Ground-state bootstrap of two coupled Kerr oscillators and one linear mode with two-photon driving

Bosonic modes a, b and c have, with no cut-off on the number of quanta,
  H = a†²a² − a†a − 0.25(a†² + a²) + b†²b² − b†b − 0.25(b†² + b²) + 4c†c − 0.25(a†b† + ab) − 0.25(a†c† + ac).
Bound its lowest eigenvalue E₀ on both sides.

Bounds, including derived ones, are rounded outwards (lower ones down, upper ones up). Widths and growth factors come from the printed numbers.

Means are taken in a ground state, averaged over (a, b, c) → (−a, −b, −c) and complex conjugation, so they are real. The equations of motion are
  [a, H] = 2a†a² − 0.5a† − a − 0.25b† − 0.25c†
  [b, H] = 2b†b² − 0.25a† − 0.5b† − b
  [c, H] = −0.25a† + 4c
Stationarity, ⟨[O, H]⟩ = 0, gives
  O = a²: 4⟨a†a³⟩ − ⟨a†a⟩ − 0.5⟨b†a⟩ − 0.5⟨c†a⟩ − 0.5 = 0
  O = a†b: −2⟨a†b†a²⟩ + 2⟨b†²ab⟩ − 0.25⟨a²⟩ + 0.25⟨b²⟩ + 0.25⟨bc⟩ = 0
  O = ab: 2⟨a†a²b⟩ + 2⟨b†ab²⟩ − 0.25⟨a†a⟩ − 2⟨ab⟩ − ⟨b†a⟩ − 0.25⟨b†b⟩ − 0.25⟨c†b⟩ − 0.25 = 0
  O = b²: 4⟨b†b³⟩ − 0.5⟨b†a⟩ − ⟨b†b⟩ − 0.5 = 0
  O = c²: −0.5⟨c†a⟩ + 8⟨c²⟩ = 0
No operator lowers the ground energy, so ⟨O†[H, O]⟩ ≥ 0:
  O = a: −2⟨a†²a²⟩ + 0.5⟨a²⟩ + ⟨a†a⟩ + 0.25⟨ab⟩ + 0.25⟨ac⟩ ≥ 0
  O = a†: 2⟨a†²a²⟩ − 0.5⟨a²⟩ + 3⟨a†a⟩ − 0.25⟨ab⟩ − 0.25⟨ac⟩ − 1 ≥ 0
  O = b: −2⟨b†²b²⟩ + 0.25⟨ab⟩ + 0.5⟨b²⟩ + ⟨b†b⟩ ≥ 0
  O = b†: 2⟨b†²b²⟩ − 0.25⟨ab⟩ − 0.5⟨b²⟩ + 3⟨b†b⟩ − 1 ≥ 0
  O = a†a: ⟨a²⟩ + 0.25⟨ab⟩ + 0.25⟨ac⟩ ≥ 0
  O = a†b: 2⟨a†²b†a²b⟩ − 2⟨a†b†²ab²⟩ + 0.25⟨a†a²b⟩ − 0.5⟨b†a²b⟩ + 0.5⟨a†ab²⟩ + 4⟨a†b†ab⟩ − 0.25⟨b†ab²⟩ − 0.25⟨b†abc⟩ − 2⟨b†²b²⟩ + 0.5⟨ab⟩ + 0.5⟨b²⟩ ≥ 0

For a short certificate, H equals −2.9 + Σ v†Gv, where the positive pivots of G's Gaussian elimination show that it is a sum of squares:
  v = (b², ab, a², b†b, a†b, a†a, 1), G = [0.529, −0.0429, 0, 0, −0.118, 0, −0.25; −0.0429, 0.0523, 0.0616, 0.118, 0.0193, 0, −0.25; 0, 0.0616, 0.3, −0.0193, 0, 0, −0.25; 0, 0.118, −0.0193, 0.471, 0.0429, −0.04435, −0.7537; −0.118, 0.0193, 0, 0.0429, 0.0364, −0.0616, 0.0616; 0, 0, 0, −0.04435, −0.0616, 0.7, −0.85865; −0.25, −0.25, −0.25, −0.7537, 0.0616, −0.85865, 2.8827], pivots ≈ 0.53, 0.049, 0.22, 0.059, 0.0057, 0.16, 0.044
    v†Gv = a†²a² + b†²b² − 0.25(a†² + a²) − 1.0173a†a − 0.25(a†b† + ab) − 0.25(b†² + b²) − b†b + 2.8827
  v = (c, a†), G = [4, −0.25; −0.25, 0.0173], pivots ≈ 4.0, 0.0017
    v†Gv = 0.0173a†a − 0.25(a†c† + ac) + 4c†c + 0.0173
So E₀ ≥ −2.9.

By themselves, squares O†O with O above weight 2 add nothing, since their leading terms can't cancel. They count in the rows that impose both ⟨O†O⟩ ≥ 0 and ⟨O†[H, O]⟩ ≥ 0. The weights are 1 for a and b and 2 for c. The table has the least and greatest ⟨H⟩ that the constraints allow, for all O up to a weight, from exactly checked semidefinite duals. The width between them is relative to 0.858, the best upper bound's gain over the best coherent state, whose energy is about −1.545.

constraints | free moments | lower | upper | width | seconds
squares only | 31 | −2.458 | none | — | 0.05
both, weight 2 | 44 | −2.454 | −0.518 | 2.3 | 0.09
both, weight 3 | 143 | −2.415 | −1.699 | 0.83 | 2
both, weight 4 | 353 | −2.40308195 | −2.3990 | 0.0048 | 67

A trial state with 18 oscillator states a mode gives E₀ ≤ −2.40308111. With constraints left out at weight 3, each bound's distance from the opposite end of the best interval, [−2.40308195, −2.40308111], grows by the factor in brackets:

restriction | lower | upper
O above weight 2 only annihilates | −2.450 (×3.9) | −0.574 (×2.6)
O above weight 2 has at most one creation operator | −2.425 (×1.8) | −0.957 (×2.1)
no O above weight 2 mixes modes | −2.443 (×3.3) | −1.408 (×1.4)
⟨O†[H, O]⟩ ≥ 0 only to weight 2, stationarity kept | −2.422 (×1.6) | −0.948 (×2.1)
⟨O†O⟩ only to weight 2 | −2.443 (×3.3) | −1.575 (×1.2)

With ⟨H⟩ at most the trial state's energy, the constraints bound other means, beside uncertified values.

mean of | certified at weight 3 | an optimum with squares only
a†a | [1.101, 1.183] | 1.20
b†b | [1.098, 1.194] | 1.19
c†c | [0.00526, 0.00546] | 0.0086
a†²a² | [0.31, 0.44] | 0.44
a†² + a² | [0.86, 0.98] | 1.04
a†b + b†a | [0.77, 1.05] | 1.04
a†b† + ab | [1.28, 1.63] | 1.52
a†b†ab | [1.28, 1.43] | 1.48

The best coherent state, rounded to a = 0.9, b = 0.9 and c = 0.1, gives E₀ ≤ −1.527. On the Fock states |0, 0, 0⟩, |1, 1, 0⟩, |1, 3, 0⟩, |2, 2, 0⟩, |3, 1, 0⟩,
  H = [0, −0.25, 0, 0, 0; −0.25, −2, −0.25√6, −0.5, −0.25√6; 0, −0.25√6, 2, 0, 0; 0, −0.5, 0, 0, 0; 0, −0.25√6, 0, 0, 2],
and the vector (0.11, 1, 0.14, 0.22, 0.14) gives E₀ ≤ −2.309. The ratio ⟨a†²a²⟩/⟨a†a⟩² is in [0.22, 0.37], so the number distribution is narrower than Poisson's.